Handy–Bessis bounds for the well exp(2x) + 12 exp(x) + 0.5 exp(−x)

A particle on the whole line has H = p² + V, with V = exp(2x) + 12 exp(x) + 0.5 exp(−x) and ħ = 2m = 1. Bound the lowest level, E₀.

Bounds, including derived ones, are rounded outwards (lower ones down, upper ones up). Widths and widening factors come from the printed numbers.

In z = eˣ the potential is z² + 12z + 0.5z⁻¹, and a prime is d/dx = z d/dz. The lowest state has no node, so μₜ = ∫zᵗψ dx are the moments of a positive measure. For a test function h, (H − E)h = R with
  R = −h″ + (z² + 12z + 0.5z⁻¹ − E)h.
At E = E₀, ∫Rψ dx = 0. Taking h = zᵗ for any integer t gives
  μₜ₊₂ + 12μₜ₊₁ − [t² + E]μₜ + 0.5μₜ₋₁ = 0
With μ₀ = 1, in terms of E, μ₁ and μ₋₁,
  μ₂ = E − 12μ₁ − 0.5μ₋₁
  μ₋₂ = −24 − 2μ₁ + 2μ₋₁ + 2Eμ₋₁
  μ₃ = −0.5 − 12E + 145μ₁ + Eμ₁ + 6μ₋₁
  μ₋₃ = −194 − 48E − 16μ₁ − 4Eμ₁ − 8μ₋₁ + 20Eμ₋₁ + 4E²μ₋₁

Their Hankel matrix must be positive, also when weighted by z. Where that fails, some h has R > 0, which the integral above forbids at E₀. At E = 5.6,
  h = 3000000z² − 5000000z + 3200000 − 200000z⁻¹ + 5000z⁻² + z⁻³
  h″ = 12000000z² − 5000000z − 200000z⁻¹ + 20000z⁻² + 9z⁻³
  R = 3000000z⁴ + 31000000z³ − 85600000z² + 72700000z − 22815000 + 2980001z⁻¹ − 147988z⁻² + 2485.4z⁻³ + 0.5z⁻⁴
R is positive for z > 0, with minimum 65000 at z ≈ 0.199. As h > 0 too, the local energy E + R/h exceeds E, and E₀ > 5.6 (Barta).
The table has the best bounds found as more moments are used, each with an exactly checked h. Diagonalization guides the search for E. The interval's width is relative to the first excitation energy, E₁ − E₀ ≈ 3.44.

moments | matrix size | E₀ | width | seconds
z⁻² to z² | 3 | ≥ 4.9 | — | 0.02
z⁻³ to z³ | 4 | ≥ 5.1 | — | 0.03
z⁻⁴ to z⁴ | 5 | ≥ 5.7 | — | 0.04
z⁻⁵ to z⁵ | 6 | [5.8, 9.0] | 0.93 | 0.06
z⁻⁶ to z⁶ | 7 | [6.12, 8.5] | 0.69 | 0.06
z⁻⁷ to z⁷ | 8 | [6.22, 7.3] | 0.31 | 0.07
z⁻⁸ to z⁸ | 9 | [6.33, 7.05] | 0.21 | 0.09
z⁻¹⁰ to z¹⁰ | 11 | [6.45, 6.79] | 0.099 | 0.1
z⁻¹² to z¹² | 13 | [6.50, 6.70] | 0.058 | 0.2
z⁻¹⁴ to z¹⁴ | 15 | [6.54, 6.66] | 0.035 | 0.3
z⁻¹⁶ to z¹⁶ | 17 | [6.560, 6.633] | 0.021 | 0.4

With moments from z⁻¹⁰ to z¹⁰: leaving out the matrix weighted by z widens the interval to [5.6, 9.7], by a factor of 12.

Let E* be the lowest level for V = exp(2x) + 6 exp(x) + 0.5 exp(−x). With test functions h,
  R = −h″ + (z² + 6z + 0.5z⁻¹ − E)h
  μₜ₊₂ + 6μₜ₊₁ − [t² + E]μₜ + 0.5μₜ₋₁ = 0
  μ₂ = E − 6μ₁ − 0.5μ₋₁
  μ₋₂ = −12 − 2μ₁ + 2μ₋₁ + 2Eμ₋₁
  μ₃ = −0.5 − 6E + 37μ₁ + Eμ₁ + 3μ₋₁
At E = 4,
  h = 400000z² − 1000000z + 1100000 − 70000z⁻¹ + 2000z⁻² + z⁻³
  h″ = 1600000z² − 1000000z − 70000z⁻¹ + 8000z⁻² + 9z⁻³
  R = 400000z⁴ + 1400000z³ − 8100000z² + 11730000z − 5318000 + 912001z⁻¹ − 50994z⁻² + 987z⁻³ + 0.5z⁻⁴
R is positive for z > 0, with minimum 16000 at z ≈ 0.277. Also h > 0, so E* > 4.
At E = 9,
  h = 50000000z³ − 300000000z² + 700000000z − 500000000 + 39000000z⁻¹ − 1000000z⁻² + 10000z⁻³ + z⁻⁴
  h″ = 450000000z³ − 1200000000z² + 700000000z + 39000000z⁻¹ − 4000000z⁻² + 90000z⁻³ + 16z⁻⁴
  R = 50000000z⁵ − 2000000000z³ + 7625000000z² − 10111000000z + 5083000000 − 645990000z⁻¹ + 32560001z⁻² − 679994z⁻³ + 4975z⁻⁴ + 0.5z⁻⁵
R is positive for z > 0, with minimum 1.8×10⁷ at z ≈ 0.0593. Here h changes sign at z ≈ 0.0485 and 1.06. Kept only where h < 0, so that hR < 0, the test function is a trial state of energy below E, so E* < 9.
Moments from z⁻¹⁶ to z¹⁶ put E* in [4.942, 5.040], and E* − E₀ in [−1.691, −1.520].